A spin-4 Bose gas with collision energies 3, 1, 9, 0, 1: bounds for all particle numbers

N bosons of spin f = 4 share one spatial mode, so each has 9 states. With n_F the number of pairs of total spin F = 0, 2, 4, 6, 8,
H = 3 n₀ + n₂ + 9 n₄ + n₈.
Bound the ground-state energy E_N for every N, and the energy per pair e = lim 2E_N/N².

After allowing for any numerical error, bounds are rounded outwards (lower ones down, upper ones up). Gaps and percentages come from the printed numbers, and pair fractions are rounded to sum to 1.

The energy per pair is linear in the fractions x_F of pairs with each F, and any condensate bounds it from above. In one Zeeman state the x_F are squared Clebsch–Gordan coefficients, and the energies are about 1 for |4⟩, 0.5333 for |3⟩, 3.263 for |2⟩, 2.226 for |1⟩ and 2.315 for |0⟩. The lowest has x = (0, 0, 0, 7/15, 8/15) and the energy 8/15. Among all superpositions of two Zeeman states, the following have the two lowest interior minima. The state √p |4⟩ + √(1 − p) |1⟩ has p² + (6686/3003) (1 − p)² + (2/5) p(1 − p), which is at most 0.774 at p = 0.717. The state √p |4⟩ + √(1 − p) |2⟩ has p² + (2333/715) (1 − p)² + (14/15) p(1 − p), which is at most 0.915 at p = 21/25. A search over all 9 amplitudes finds nothing below the best of these, so e ≤ 0.534, with x ≈ (0, 0, 0, 0.467, 0.533).

For k = 1, …, 8, the rank-k multipole's square, N + 2 Σ R_k(F) n_F with the 6j symbol R_k(F) = 9{4 4 F; 4 4 k}, isn't negative. So G_k = Σ R_k(F) x_F ≥ −1/(N − 1), which tends to 0. Minimizing over the x_F under such conditions bounds e from below. Start from e ≥ 0 at x₆ = 1, and each time impose the violated one that gains most. Bounds come from the unrounded minima.
1. G₂ = (1540 x₀ + 883 x₂ − 230 x₄ − 791 x₆ + 784 x₈)/1540 is −0.514 there. Imposing G₂ ≥ 0 gives e ≥ 0.472, at x₂ ≈ 0.473 and x₆ ≈ 0.527. In its place, G₃ (which was −0.15) would give 0.377.
2. G₃ = (−770 x₀ − 167 x₂ + 365 x₄ − 119 x₆ + 196 x₈)/770 is −0.184 there. Imposing G₃ ≥ 0 gives e ≥ 0.495, at x₂ ≈ 0.103, x₆ ≈ 0.504 and x₈ ≈ 0.393. In its place, G₆ (which was −0.13) would give 0.488 and G₁ (which was −0.38) would give 0.486.
All 8 now hold. As Σ x_F = 1,
3 x₀ + x₂ + 9 x₄ + x₈ = 647/1305 + (242/261) G₂ + (11/87) G₃ + (247/145) x₀ + (2489/290) x₄,
so for every N, (647/1305) N(N − 1) − (275/261) N ≤ 2E_N ≤ (8/15) N(N − 1).

Unrounded, the best condensate has G₁ ≈ 0.45, G₂ ≈ 0.032, G₃ ≈ 0.064, G₄ ≈ 0.22, G₅ ≈ 0.21, G₆ ≈ 0.10, G₇ ≈ 0.025, G₈ ≈ 0.0026. With its energy rounded up to 0.534, the excess of 0.039 over 0.495 comes from the certificate's terms (multiplier times value in the unrounded state), led by (242/261)·0.0318 for G₂ (76%) and (11/87)·0.0636 for G₃ (21%). The other 3% is rounding.

Any q of the bosons have at least the q-particle ground energy, so that energy per pair also bounds e. It can be taken for the plain H, or after subtracting the best multiples of the G_k.
q | levels | e ≥, plain | e ≥, with G_k | gap | time
2 | 5 | 0.000 | 0.495 | 2.1% | <1 ms
3 | 13 | 0.266 | 0.495 | 2.1% | 40 ms
4 | 33 | 0.355 | 0.495 | 2.1% | 90 ms
6 | 151 | 0.426 | 0.500 | 1.9% | 0.2 s
8 | 526 | 0.457 | 0.501 | 1.8% | 0.6 s
Gaps are shares of 106/45 − 0.534, the gain over the mean pair energy. So 0.501 ≤ e ≤ 0.534, with the lower bound from the row q = 8, whose own certificate isn't printed. With the energy capped at that upper bound, the linear program proves that the optimal condensate has x₀ ≤ 0.023 and a spin per boson, √(20 G₁), of 2.12 to 3.01.

At finite N, the bounds on E_N are:
N | ≥ (same certificate) | ≥ (linear program at this N) | ≤ (diagonalization) | ≤ (condensate)
6 | 4.2 | 4.3 | 6.5 | 8.0
8 | 9.6 | 9.6 | 12.9 | 15.0
9 | 13.1 | 13.1 | 16.9 | 19.2
12 | 26.4 | 26.4 | 32.1 | 35.2
16 | 51.0 | 51.0 | 59.8 | 64.0